Umbrella motion of 5-aminopyrimidine

Let x measure the pyramidal distortion at the N of NH₂ in 5-aminopyrimidine (SMILES Nc1cncnc1), as mass-weighted distance from planarity along a relaxed path, in units of 0.61 √u Å. In cm⁻¹, on the whole line,

H = −45.3 d²/dx² + V, V = −915.6x² + 666.7x⁴.

V was fitted to MP2/def2-TZVP energies for |x| ≤ 1.3 (rms error 10 cm⁻¹); the rounded numbers define H. Bound the lowest even and odd levels, E₀ and E₁, and their difference δ. All claims are about this model, not about experiment.

Bounds, including derived ones and any figure marked "at most", are rounded outwards (lower ones down, upper ones up). Widths, ratios and the percentage come from the printed numbers.

V has minima of −314.4 at x = ±0.829, with harmonic quantum 576.0. A tangent to V as a function of x² is an oscillator that lies under it:

V ≈ −330.4 + 23.1136x² + 666.7(x² − 0.704)².

Dropping the last term gives E₀ ≥ −299, from −330.4 + √(45.3·23.1136). That falls short of the best upper bound below by 93% of the zero-point energy, 209.4. The tangent at x² = 0.8 gives E₁ ≥ −179, from −426.7 + 3√(45.3·151.12).

Bazley and Fox keep part of what was dropped: R² ≥ RPR for any projector P. For that take

V = −6406.987 + 3217.94x² + 666.7(x² − 3.1)².

Its oscillator has states |n⟩ at −6406.987 + 381.802(2n + 1), and R = x² − 3.1 has ⟨n|R|n⟩ = 0.05932(2n + 1) − 3.1 and ⟨n + 2|R|n⟩ = 0.05932√((n + 1)(n + 2)). The rest of V is 666.7R². With P on the first N states of a given parity, only finitely many levels move. For N = 1, R|0⟩ = −3.041|0⟩ + 0.0839|2⟩, so the even block is

[138.9, −170.1; −170.1, −4493.3],

with lowest eigenvalue at least −4500; the first unmoved even level is −2971. The smaller of the two bounds E₀, and is still below the tangent bound. Upper ends in the table are Ritz values in the same N + 1 states.

N | E₀ | E₁ | δ | width/final δ | time
1 | [−4500, 5] | [−3740, 146] | [−3745, 4646] | 99 | 7 ms
2 | [−2983, −64] | [−2230, 27] | [−2166, 3010] | 61 | 7 ms
4 | [−137, −104] | [−20.8, −19.4] | [83, 118] | 0.41 | 8 ms
6 | [−105.014, −104.950] | [−19.839, −19.796] | [85.11, 85.22] | 0.0013 | 9 ms
8 | [−104.952306, −104.952209] | [−19.79880, −19.79860] | [85.15340, 85.15371] | 3.6×10⁻⁶ | 9 ms
10 | [−104.95221327, −104.95221303] | [−19.79862113, −19.79862020] | [85.153591, 85.153594] | 3.5×10⁻⁸ | 10 ms

The two brackets separate at N = 4. At N = 4 the lower bound on E₀ is off by at most 33 and the upper one by at most 0.96. The last row also gives E₂ in [313.31175, 313.31176] and E₃ in [648.14833, 648.14835]. Since E₀ < V(0) = 0, the ground state of 5-aminopyrimidine dips at planarity; the higher eigenvalues of the last row's matrices show that exactly 2 levels lie below the barrier. E₃ − E₂ is 3.9 times δ. The semiclassical estimate 576.0·exp(−0.205)/√(eπ) = 161, with the barrier integral at the harmonic level, is 1.89 times δ.

With the same V and other masses, and R chosen afresh for each:

change | kinetic coefficient | N | E₀ | δ | lower end/85.153591
D for H on the N of NH₂ | 26.1 | 10 | [−136.252, −136.251] | [34.134, 34.135] | 0.401
T for H on the N of NH₂ | 19.3 | 10 | [−152.949, −152.948] | [18.288, 18.289] | 0.215

Gaps and ratios use the printed bounds unless stated. Intermediate decimals and uncertified values are each rounded from full precision. The final bounds are the row N = 10, and the worked block is the row N = 1.